# Second-order perturbation theory made rigorous with dressed annihilators: one C=C bond of 1,3-pentadiene with its H6–C1–C2–C3 dihedral at 85°

1,3-pentadiene (C₅H₈, SMILES C=C/C=C/C, with its heavy atoms numbered from the left), turned about its C1–C2 bond so that the dihedral H6–C1–C2–C3 is 85° (from 0°). Bond lengths in Å: C1–C2 1.33. We keep 4 electrons in 4 localized RHF/6-31G orbitals, and freeze the other 34. Filled in the mean field: 1 = σ(C1–C2), 2 = π(C1–C2). Empty: 3 = π*(C1–C2), 4 = σ*(C1–C2).

H = Σ h_pq E_pq + ½ Σ (pq|rs) (E_pq E_rs − δ_qr E_ps), where E_pq = a†_p↑ a_q↑ + a†_p↓ a_q↓. It is defined by these rounded integrals, in units of 10 millihartree, with h_pq = h_qp and (pq|rs) = (qp|rs) = (rs|pq). Any others are zero.
h11 = −257, h22 = −167, h33 = −150, h44 = −125, h14 = −2, h23 = −1
(11|11) = 76, (11|22) = 49, (11|33) = 52, (11|44) = 68, (22|22) = 42, (22|33) = 44, (22|44) = 48, (33|33) = 49, (33|44) = 52, (44|44) = 67
(12|12) = 5, (13|13) = 3, (14|14) = 15, (23|23) = 12, (24|24) = 3, (34|34) = 4
(11|14) = −1, (11|23) = −1, (22|14) = 1, (22|23) = 2, (33|14) = −3, (33|23) = −3
(12|24) = 1, (12|34) = 4, (13|24) = 3, (13|34) = −1, (14|23) = 10

Proved bounds are rounded outwards, and the gaps between them come from the printed numbers. Means, estimates and other approximate numbers below are rounded one at a time, so a list of them can miss its exact total in the last digit, and one that shows as zero may just be small.

The aim is to bound the lowest energy E of 4 electrons from below. The plan, which follows Hastings, is to square operators that annihilate the ground state to first order in the repulsion. Write E12 for E_pq with p = 1 and q = 2, n1 = E11, T12 = E12 + E21, a1 = a_1↑ and |A|² = A†A.

## Normal order about the mean field

The mean-field determinant Φ = |2200⟩ has the energy −544, which is worked out below. Let i and j run over its filled orbitals and a and b over its empty ones, and count holes and excited electrons by x1 = 2 − n1, x2 = 2 − n2, x3 = n3 and x4 = n4. Then
H = −544 + F + V + V† + W,
where V = ½ Σ (ia|jb) E_ai E_bj excites two electrons:
V = 1.5 E31² + 3 E31E42 + 7.5 E41² + 10 E41E32 + 6 E32² + 1.5 E42²
W is the rest of the repulsion, written with operators X_pq (p ≤ q) that give zero on Φ: the de-excitations E_ia, the T_ij and T_ab, and δn_p, which is n_p less its value in Φ. It is Σ (pq|rs) X_pq† X_rs, with a factor ½ on each term in which neither X is a de-excitation. That leaves a one-electron operator F. It is the Fock operator, measured from Φ,
88 x1 + 32 x2 + 27 x3 + 89 x4 − 2 T14 − T23
less the self-repulsion that W gives to a single hole or excited electron, which is ½ Σ_k (ik|kj) or ½ Σ_c (ac|cb), summed over the orbitals on its own side:
F = 47.5 x1 + 8.5 x2 + 0.5 x3 + 53.5 x4 − 2 T14 − T23

## A trial state

H is small enough to diagonalize numerically, so we use the ground state and its energy to choose a short trial state, allowing up to seven configurations and 26 determinants in all. For an upper bound, mix these configurations, where |↑20↓⟩ means a†_1↑ a†_2↑ a†_2↓ a†_4↓ acting on the vacuum, and so on:
φ1 = |2200⟩
φ2 = |2020⟩
φ3 = |↑↑↓↓⟩ − 2|↑↓↑↓⟩ + |↑↓↓↑⟩ + |↓↑↑↓⟩ − 2|↓↑↓↑⟩ + |↓↓↑↑⟩
φ4 = |0202⟩
φ5 = |0022⟩
φ6 = |↑20↓⟩ − |↓20↑⟩
φ7 = |2002⟩
The determinant |2200⟩ has the energy −2·257 − 2·167 + 76 + 42 + 4·49 − 2·5 = −544. By the Slater–Condon rules, the lower triangle of ⟨φi|H + 544|φj⟩ is
φ1: 0
φ2: 12, 57
φ3: 60, 36, 2040
φ4: 15, 0, 36, 255
φ5: 0, 15, 60, 12, 310
φ6: −4, 0, 0, −2, 0, 278
φ7: 3, 4, −24, 5, 3, −2, 165
Take ψ = 200 φ1 − 37 φ2 − 5 φ3 − 11 φ4 + 3 φ5 + 3 φ6 − 3 φ7. Then ⟨ψ|H + 544|ψ⟩ = −193365 and ⟨ψ|ψ⟩ = 41826, so E ≤ −544 − 193365/41826 ≤ −548.62.

For comparison, second-order perturbation theory lowers the energy by Σ (ia|jb)(2 (ia|jb) − (ib|ja))/(ε_a + ε_b − ε_i − ε_j). With the diagonal of the Fock matrix as ε, and one term for each set of orbitals, that is 9/230 + 316/236 + 225/354 + 144/118 + 9/242 ≈ 3.27. It is an estimate, and not a bound in either direction.

## Dropping the rest of the repulsion

W gives zero on Φ, so dropping it costs nothing at first order. But it has to be nonnegative, and the factor ½, or the rounding of the integrals, can spoil that. Add a little of some |X|², and pay for that out of F, using |E_ia|² ≤ x_i + x_a, δn_p² ≤ 2 x_p, and T_pq² ≤ 2 x_p + 2 x_q for two filled or two empty orbitals. Where W has some to spare, it can give to F instead, because an integer q has q² ≥ ±q. We tune these amounts numerically for the best bound, together with the weights of the squares in the next section.

Since the δn add up to zero, δn4 can be eliminated, and an exact Cholesky factorization of the coefficients then shows that
W + 0.3 δn1² + 0.2 δn2² + 0.7 δn3² + 1.5 δn4² + 0.5|E13|² + 0.1|E24|² ≥ 0.
The terms after W are at most 1.1 x1 + 0.5 x2 + 1.9 x3 + 3.1 x4, which comes out of F.

## Dressing the annihilators

To first order the ground state is (1 − ½ Σ t_iajb E_ai E_bj) Φ, for some amplitudes t. To that order it is annihilated by a_a + θ_a and by a_i† + θ_i, where
θ_a = Σ t_iajb a_i E_bj (summed over i, j, b) and θ_i = −Σ t_iajb a_a† E_bj (summed over a, j, b).
Square each of these with a weight w_p, and add its partner w_p |θ_p†|², and the same for spin down. The squares contain w_p x_p, which comes out of F. Their cross terms add up to exactly V + V† if
t_iajb = (ia|jb)/(w_i + w_a + w_j + w_b).
What remains is the anticommutator w_p (θ†θ + θθ†), in which the partner has cancelled the terms with six fermion operators. To bound it, expand θ = Σ c_m m, where each m is a different product of three operators that create holes or excited electrons. Each m†m + mm† is at most 1. If m and m′ have no factor in common, m† anticommutes with m′. If they share one or two factors, their cross terms are at most ½ |c c′| or |c c′| times the number of holes and excited electrons in the spin orbitals that they don't share.

The constants add up to the second-order formula with w_a in place of ε_a and −w_i in place of ε_i, so the weights should be as large as F allows. Its coefficients of x, after paying for W, are (46.4, 8, −1.4, 50.4). There are as many holes as excited electrons, so a chemical potential can move any amount from one side to the other. Only the sums w_i + w_a matter, and the tightest limit is about w2 + w3 ≤ 6.6. It can be worth exceeding a limit, but then the leftover one-electron operator goes negative, and that is paid for below. To avoid that, some must also be kept back for the cross terms, and a term b T_pq between two filled or two empty orbitals needs the amounts kept back from them to have a product of about b² or more. We alternate between tuning and adjusting what is kept back for the cross terms, and stop after three adjustments. Tuning the weights numerically, together with the changes to W, gives
w1 = 40, w2 = 3, w3 = 3, w4 = 40
The second-order formula then gives 9/86 + 316/86 + 225/160 + 144/12 + 9/86 ≈ 17.29.
With Σ for the sum over the two spins, and rounding up,
θ1 = −(3/86) a3†E31 − (3/86) a3†E42 − (15/160) a4†E41 − (10/86) a4†E32
40 Σ (θ1†θ1 + θ1θ1†) ≤ 2.51 + 0.6 x1 + 1.1 x2 + 1.27 x3 + 1.01 x4
θ2 = −(10/86) a3†E41 − (12/12) a3†E32 − (3/86) a4†E31 − (3/86) a4†E42
3 Σ (θ2†θ2 + θ2θ2†) ≤ 6.14 + 0.4 x1 + 0.37 x2 + 0.49 x3 + 0.51 x4
θ3 = (3/86) a1E31 + (3/86) a1E42 + (10/86) a2E41 + (12/12) a2E32
3 Σ (θ3†θ3 + θ3θ3†) ≤ 6.14 + 0.51 x1 + 0.49 x2 + 0.37 x3 + 0.4 x4
θ4 = (15/160) a1E41 + (10/86) a1E32 + (3/86) a2E31 + (3/86) a2E42
40 Σ (θ4†θ4 + θ4θ4†) ≤ 2.51 + 1.01 x1 + 1.27 x2 + 1.1 x3 + 0.6 x4

Subtracting all this leaves the one-electron operator
3.88 x1 + 1.77 x2 − 7.63 x3 + 7.88 x4 − 2 T14 − T23
It is zero in Φ. Filling the lowest eigenvectors of its matrix, with their eigenvalues bounded in exact arithmetic, shows that it is never below −12.72. Hence
E ≥ −544 − 2.51 − 6.14 − 6.14 − 2.51 − 12.72 = −574.02

The lower bound is at most 25.40 below the upper bound. Evaluating each nonnegative part in ψ shows where that slack lies.

| part | slack |
| --- | --- |
| the squares of the dressed operators | 9.33 |
| their partners | 0.47 |
| the bounds on the anticommutators | 0.68 |
| the dropped W, and the bounds on the terms added to it | 2.56 |
| the leftover one-electron operator | 12.35 |
| rounding of the total and of the rows above | 0.01 |

We also tried keeping part of |E23|² back from W and dressing it too, but that raised the bound by only about 1.9, so we stay with the simpler proof. For such a try we roughly estimate each de-excitation's gain, and take up to four, in the order of their orbitals, from those whose estimates are over 8% of the largest.

## Result

So −574.02 ≤ E ≤ −548.62 is proved for this Hamiltonian. The window is 25.40 wide (about 254 millihartree), against the 4.62 by which the upper bound lies below the mean-field determinant. Diagonalizing in floating point gives E ≈ −548.72, which isn't part of the proof.

# The same method for one Zn–Cl σ bond and three lone pairs of ZnCl₃⁻

ZnCl₃⁻, trigonal planar at the metal. It lies in the xz plane. Bond lengths in Å: Zn–Cl3 2.19. We keep 8 electrons in 5 localized RHF/def2-SVP orbitals, and freeze the other 74. Filled in the mean field: 1 = σ(Zn–Cl3), 2 = py(Cl3), 3 = px(Cl2), 4 = p(Cl3). Empty: 5 = σ*(Zn–Cl3).

H = Σ h_pq E_pq + ½ Σ (pq|rs) (E_pq E_rs − δ_qr E_ps), where E_pq = a†_p↑ a_q↑ + a†_p↓ a_q↓. It is defined by these rounded integrals, in millihartree, with h_pq = h_qp and (pq|rs) = (qp|rs) = (rs|pq). Any others are zero.
h11 = −3296, h22 = −2820, h33 = −1661, h44 = −2828, h55 = −1466, h13 = 6, h14 = −20, h15 = 261, h34 = −2, h35 = −14, h45 = 23
(11|11) = 616, (11|22) = 471, (11|33) = 162, (11|44) = 472, (11|55) = 327, (22|22) = 514, (22|33) = 139, (22|44) = 459, (22|55) = 267, (33|33) = 519, (33|44) = 141, (33|55) = 222, (44|44) = 519, (44|55) = 267, (55|55) = 305
(12|12) = 64, (14|14) = 64, (15|15) = 41, (24|24) = 29, (25|25) = 9, (35|35) = 12, (45|45) = 9
(11|13) = −4, (11|15) = −62, (11|35) = 12, (11|45) = −5, (22|13) = −4, (22|15) = −60, (22|34) = −1, (22|35) = 9, (22|45) = −7, (33|13) = 1, (33|14) = 10, (33|15) = 12, (33|34) = −1, (33|35) = −44, (33|45) = 5, (44|13) = −4, (44|15) = −61, (44|34) = −1, (44|35) = 9, (44|45) = −9, (55|13) = 1, (55|14) = 5, (55|15) = −4, (55|34) = 1, (55|35) = 10, (55|45) = 1
(12|23) = −1, (12|25) = −9, (13|15) = 2, (14|15) = 1, (14|34) = −1, (14|45) = −10, (15|34) = 1, (15|45) = 4, (24|25) = −1

The aim is to bound the lowest energy E of 8 electrons from below.

## Normal order about the mean field

The mean-field determinant Φ = |22220⟩ has the energy −11980, which is worked out below. Let i and j run over its filled orbitals and a and b over its empty ones, and count holes and excited electrons by x1 = 2 − n1, x2 = 2 − n2, x3 = 2 − n3, x4 = 2 − n4 and x5 = n5. Then
H = −11980 + F + V + V† + W,
where V = ½ Σ (ia|jb) E_ai E_bj excites two electrons:
V = 20.5 E51² + 4 E51E54 + 4.5 E52² + 6 E53² + 4.5 E54²
W is the rest of the repulsion, written with operators X_pq (p ≤ q) that give zero on Φ: the de-excitations E_ia, the T_ij and T_ab, and δn_p, which is n_p less its value in Φ. That leaves a one-electron operator F. It is the Fock operator, measured from Φ,
598 x1 + 261 x2 + 258 x3 + 258 x4 + 629 x5 − 11 T13 − 6 T34
less the self-repulsion that W gives to a single hole or excited electron, which is ½ Σ_k (ik|kj) or ½ Σ_c (ac|cb), summed over the orbitals on its own side:
F = 226 x1 − 42.5 x2 − 1.5 x3 − 48 x4 + 476.5 x5 − 13.5 T13 − 7 T34

## A trial state

H is small enough to diagonalize numerically, so we use the ground state and its energy to choose a short trial state, allowing up to seven configurations and 26 determinants in all. For an upper bound, mix these configurations, where |22220⟩ means a†_1↑ a†_1↓ a†_2↑ a†_2↓ a†_3↑ a†_3↓ a†_4↑ a†_4↓ acting on the vacuum, and so on:
φ1 = |22220⟩
φ2 = |02222⟩
The determinant |22220⟩ has the energy −2·3296 − 2·2820 − 2·1661 − 2·2828 + 616 + 514 + 519 + 519 + 4·471 + 4·162 + 4·472 + 4·139 + 4·459 + 4·141 − 2·64 − 2·64 − 2·29 = −11980. By the Slater–Condon rules, the lower triangle of ⟨φi|H + 11980|φj⟩ is
φ1: 0
φ2: 41, 2149
Take ψ = 50 φ1 − φ2. Then ⟨ψ|H + 11980|ψ⟩ = −1951 and ⟨ψ|ψ⟩ = 2501, so E ≤ −11980 − 1951/2501 ≤ −11980.7.

For comparison, second-order perturbation theory lowers the energy by Σ (ia|jb)(2 (ia|jb) − (ib|ja))/(ε_a + ε_b − ε_i − ε_j). With the diagonal of the Fock matrix as ε, and one term for each set of orbitals, that is 1681/2454 + 32/2114 + 81/1780 + 144/1774 + 81/1774 ≈ 0.9.

## Dropping the rest of the repulsion

W gives zero on Φ, so dropping it costs nothing at first order. But it has to be nonnegative, and the factor ½, or the rounding of the integrals, can spoil that. Here T13² has the coefficient 0, |E15|² has 41 and each of their cross terms 2, whose square is more than the product. Add a little of some |X|², and pay for that out of F, using |E_ia|² ≤ x_i + x_a, δn_p² ≤ 2 x_p, and T_pq² ≤ 2 x_p + 2 x_q for two filled or two empty orbitals. Where W has some to spare, it can give to F instead, because an integer q has q² ≥ ±q.

Since the δn add up to zero, δn5 can be eliminated, and an exact Cholesky factorization of the coefficients then shows that
W + T13² + T23² + T34² + 6|E35|² − 5 δn5² ≥ 0.
The terms after W are at most 2 x1 + 2 x2 + 12 x3 + 2 x4 + x5, which comes out of F.

## Dressing the annihilators

The constants add up to the second-order formula with w_a in place of ε_a and −w_i in place of ε_i, so the weights should be as large as F allows. Its coefficients of x, after paying for W, are (224, −44.5, −13.5, −50, 475.5). Only the sums w_i + w_a matter, and the tightest limit is about w4 + w5 ≤ 425.5. It can be worth exceeding a limit, but then the leftover one-electron operator goes negative, and that is paid for below. Tuning the weights numerically, together with the changes to W, gives
w1 = 482, w2 = 220, w3 = 214, w4 = 209, w5 = 209
The second-order formula then gives 1681/1382 + 32/1109 + 81/858 + 144/846 + 81/836 ≈ 1.6.
With Σ for the sum over the two spins, and rounding up,
θ1 = −(41/1382) a5†E51 − (4/1109) a5†E54
482 Σ (θ1†θ1 + θ1θ1†) ≤ 0.9 + 0.1 x1 + 0.1 x4
θ2 = −(9/858) a5†E52
220 Σ (θ2†θ2 + θ2θ2†) ≤ 0.1
θ3 = −(12/846) a5†E53
214 Σ (θ3†θ3 + θ3θ3†) ≤ 0.1
θ4 = −(4/1109) a5†E51 − (9/836) a5†E54
209 Σ (θ4†θ4 + θ4θ4†) ≤ 0.1 + 0.1 x1 + 0.1 x4
θ5 = (41/1382) a1E51 + (4/1109) a1E54 + (9/858) a2E52 + (12/846) a3E53 + (4/1109) a4E51 + (9/836) a4E54
209 Σ (θ5†θ5 + θ5θ5†) ≤ 0.6 + 0.4 x1 + 0.2 x2 + 0.2 x3 + 0.3 x4

Subtracting all this leaves the one-electron operator
−258.6 x1 − 264.7 x2 − 227.7 x3 − 259.5 x4 + 266.5 x5 − 13.5 T13 − 7 T34
It is zero in Φ. Filling the lowest eigenvectors of its matrix, with their eigenvalues bounded in exact arithmetic, shows that it is never below 0. Hence
E ≥ −11980 − 0.9 − 0.1 − 0.1 − 0.1 − 0.6 = −11981.8

The lower bound is at most 1.1 below the upper bound.

| part | slack |
| --- | --- |
| the squares of the dressed operators | 0.5 |
| their partners | 0.0 |
| the bounds on the anticommutators | 0.2 |
| the dropped W, and the bounds on the terms added to it | 0.3 |
| the leftover one-electron operator | 0.0 |
| rounding of the total and of the rows above | 0.1 |

We also tried keeping part of |E15|² back from W and dressing it too, but that didn't raise the bound, so we stay with the simpler proof.

## Result

So −11981.8 ≤ E ≤ −11980.7 is proved for this Hamiltonian. The window is 1.1 millihartree wide, against the 0.7 by which the upper bound lies below the mean-field determinant. Diagonalizing in floating point gives E ≈ −11981.0, which isn't part of the proof.

# The same method for three empty orbitals and one lone pair of BeO at 2.60 Å

BeO, with its nuclei 2.60 Å apart along z. We keep 2 electrons in 4 localized RHF/cc-pVTZ orbitals, and freeze the other 10. Filled in the mean field: 1 = s(Be). Empty: 2 = px(Be), 3 = py(Be), 4 = pz(Be).

H = Σ h_pq E_pq + ½ Σ (pq|rs) (E_pq E_rs − δ_qr E_ps), where E_pq = a†_p↑ a_q↑ + a†_p↓ a_q↓. It is defined by these rounded integrals, in millihartree, with h_pq = h_qp and (pq|rs) = (qp|rs) = (rs|pq). Any others are zero.
h11 = −674, h22 = −519, h33 = −519, h44 = −511, h14 = −14
(11|11) = 338, (11|22) = 334, (11|33) = 334, (11|44) = 341, (22|22) = 364, (22|33) = 326, (22|44) = 329, (33|33) = 364, (33|44) = 329, (44|44) = 371
(12|12) = 67, (13|13) = 67, (14|14) = 72, (23|23) = 19, (24|24) = 20, (34|34) = 20
(11|14) = 14, (22|14) = 3, (33|14) = 3, (44|14) = −2
(12|24) = −1, (13|34) = −1

The aim is to bound the lowest energy E of 2 electrons from below.

## Normal order about the mean field

The mean-field determinant Φ = |2000⟩ has the energy −1010, which is worked out below. Let i and j run over its filled orbitals and a and b over its empty ones, and count holes and excited electrons by x1 = 2 − n1, x2 = n2, x3 = n3 and x4 = n4. Then
H = −1010 + F + V + V† + W,
where V = ½ Σ (ia|jb) E_ai E_bj excites two electrons:
V = 33.5 E21² + 33.5 E31² + 36 E41²
W is the rest of the repulsion, written with operators X_pq (p ≤ q) that give zero on Φ: the de-excitations E_ia, the T_ij and T_ab, and δn_p, which is n_p less its value in Φ. That leaves a one-electron operator F. It is the Fock operator, measured from Φ,
336 x1 + 82 x2 + 82 x3 + 99 x4
less the self-repulsion that W gives to a single hole or excited electron, which is ½ Σ_k (ik|kj) or ½ Σ_c (ac|cb), summed over the orbitals on its own side:
F = 167 x1 − 119.5 x2 − 119.5 x3 − 106.5 x4

## A trial state

H is small enough to diagonalize numerically, so we use the ground state and its energy to choose a short trial state, allowing up to seven configurations and 26 determinants in all. For an upper bound, mix these configurations, where |2000⟩ means a†_1↑ a†_1↓ acting on the vacuum, and so on:
φ1 = |2000⟩
φ2 = |0200⟩ + |0020⟩
φ3 = |0002⟩
The determinant |2000⟩ has the energy −2·674 + 338 = −1010. By the Slater–Condon rules, the lower triangle of ⟨φi|H + 1010|φj⟩ is
φ1: 0
φ2: 134, 710
φ3: 72, 40, 359
Take ψ = 50 φ1 − 8 φ2 − 8 φ3. Then ⟨ψ|H + 1010|ψ⟩ = −91264 and ⟨ψ|ψ⟩ = 2692, so E ≤ −1010 − 91264/2692 ≤ −1043.9.

For comparison, second-order perturbation theory lowers the energy by Σ (ia|jb)(2 (ia|jb) − (ib|ja))/(ε_a + ε_b − ε_i − ε_j). With the diagonal of the Fock matrix as ε, and one term for each set of orbitals, that is 4489/836 + 4489/836 + 5184/870 ≈ 16.7.

## Dropping the rest of the repulsion

W gives zero on Φ, so dropping it costs nothing at first order. But it has to be nonnegative, and the factor ½, or the rounding of the integrals, can spoil that. Here W is nonnegative already, but we can still trade terms between it and F. We may add a little of some |X|², and pay for that out of F, using |E_ia|² ≤ x_i + x_a, δn_p² ≤ 2 x_p, and T_pq² ≤ 2 x_p + 2 x_q for two filled or two empty orbitals. Where W has some to spare, it can give to F instead, because an integer q has q² ≥ ±q.

Since the δn add up to zero, δn4 can be eliminated, and an exact Cholesky factorization of the coefficients then shows that
W + 5 δn1² − 18 δn2² − 18 δn3² − 12 δn4² ≥ 0.
The terms after W are at most 10 x1 − 18 x2 − 18 x3 − 12 x4, which comes out of F.

## Dressing the annihilators

The constants add up to the second-order formula with w_a in place of ε_a and −w_i in place of ε_i, so the weights should be as large as F allows. Its coefficients of x, after paying for W, are (157, −101.5, −101.5, −94.5). Only the sums w_i + w_a matter, and the tightest limit is about w1 + w2 ≤ 55.5. It can be worth exceeding a limit, but then the leftover one-electron operator goes negative, and that is paid for below. Tuning the weights numerically, together with the changes to W, gives
w1 = 28, w2 = 28, w3 = 28, w4 = 35
The second-order formula then gives 4489/112 + 4489/112 + 5184/126 ≈ 121.3.
With Σ for the sum over the two spins, and rounding up,
θ1 = −(67/112) a2†E21 − (67/112) a3†E31 − (72/126) a4†E41
28 Σ (θ1†θ1 + θ1θ1†) ≤ 58.4 + 19.6 x2 + 19.6 x3 + 19.2 x4
θ2 = (67/112) a1E21
28 Σ (θ2†θ2 + θ2θ2†) ≤ 20.1
θ3 = (67/112) a1E31
28 Σ (θ3†θ3 + θ3θ3†) ≤ 20.1
θ4 = (72/126) a1E41
35 Σ (θ4†θ4 + θ4θ4†) ≤ 22.9

Subtracting all this leaves the one-electron operator
129 x1 − 149.1 x2 − 149.1 x3 − 148.7 x4
It is zero in Φ. Filling the lowest eigenvectors of its matrix, with their eigenvalues bounded in exact arithmetic, shows that it is never below −40.2. Hence
E ≥ −1010 − 58.4 − 20.1 − 20.1 − 22.9 − 40.2 = −1171.7

The lower bound is at most 127.8 below the upper bound.

| part | slack |
| --- | --- |
| the squares of the dressed operators | 59.8 |
| their partners | 5.7 |
| the bounds on the anticommutators | 6.0 |
| the dropped W, and the bounds on the terms added to it | 19.1 |
| the leftover one-electron operator | 37.4 |
| rounding of the total and of the rows above | −0.2 |

## Dressing the de-excitations too

The squares would vanish on the ground state, to first order, if their amplitudes were right. But moving the pair from 1 to 4 has t ≈ 0.57, against 0.16 in ψ, because its denominator is too small. The dropped W contains (ia|ia) |E_ia|², which repels the state in which both electrons have moved from i to a. So keep a part k |E_ia|² back from W, and dress it as well. Between the occupations (2, 0) and (0, 2) of i and a, |E_ia|² + t (E_ai² + E_ia²) + 2t² is at least the square 2 (t, 1)ᵀ(t, 1), and elsewhere it is nonnegative. That adds 2k to the denominator D = 2 w_i + 2 w_a of this one amplitude. If all of K = (ia|ia) could be kept, the gain would be K²/D − K²/(D + 2K).

| i → a | K | D | estimated gain |
| --- | --- | --- | --- |
| 1 → 2 | 67 | 112 | 21.8 |
| 1 → 3 | 67 | 112 | 21.8 |
| 1 → 4 | 72 | 126 | 21.9 |

But the more is kept, the more it costs to keep the rest of W nonnegative. In this step we consider only the de-excitations whose estimated gains are over 8% of the largest, and at most the first four of those. Try it for 1 → 2, 1 → 3 and 1 → 4. Tuning everything again gives k = 66 for 1 → 2, k = 66 for 1 → 3 and k = 43 for 1 → 4.

Since the δn add up to zero, δn4 can be eliminated, and an exact Cholesky factorization of the coefficients then shows that
W − 66|E12|² − 66|E13|² − 43|E14|² + 9 δn1² − 18 δn2² − 18 δn3² − 10 δn4² ≥ 0.
Apart from those kept back, the terms after W are at most 18 x1 − 18 x2 − 18 x3 − 10 x4, which comes out of F.

The weights from the same tuning are
w1 = 21, w2 = 21, w3 = 21, w4 = 25
for which the second-order formula gives 4489/216 + 4489/216 + 5184/178 ≈ 70.7.
With the new denominators in the θ,
21 Σ (θ1†θ1 + θ1θ1†) ≤ 15 + 4.7 x2 + 4.7 x3 + 5.3 x4
21 Σ (θ2†θ2 + θ2θ2†) ≤ 4.1
21 Σ (θ3†θ3 + θ3θ3†) ≤ 4.1
25 Σ (θ4†θ4 + θ4θ4†) ≤ 8.2
66 (|E12|² + (67/216)(E21² + E12²)) ≥ −12.8
66 (|E13|² + (67/216)(E31² + E13²)) ≥ −12.8
43 (|E14|² + (72/178)(E41² + E14²)) ≥ −14.1

Subtracting all this leaves the one-electron operator
128 x1 − 127.2 x2 − 127.2 x3 − 126.8 x4
It is zero in Φ. Filling the lowest eigenvectors of its matrix, with their eigenvalues bounded in exact arithmetic, shows that it is never below 0. Hence
E ≥ −1010 − 15 − 4.1 − 4.1 − 8.2 − 12.8 − 12.8 − 14.1 = −1081.1

The lower bound is at most 37.2 below the upper bound.

| part | slack |
| --- | --- |
| the squares of the dressed operators | 8.6 |
| their partners | 1.4 |
| the bounds on the anticommutators | 1.7 |
| the dressed E12 | 3.8 |
| the dressed E13 | 3.8 |
| the dressed E14 | 5.8 |
| the dropped W, and the bounds on the terms added to it | 12.0 |
| the leftover one-electron operator | 0.1 |

## Result

So −1081.1 ≤ E ≤ −1043.9 is proved for this Hamiltonian. The window is 37.2 millihartree wide, against the 33.9 by which the upper bound lies below the mean-field determinant. Diagonalizing in floating point gives E ≈ −1044.0, which isn't part of the proof.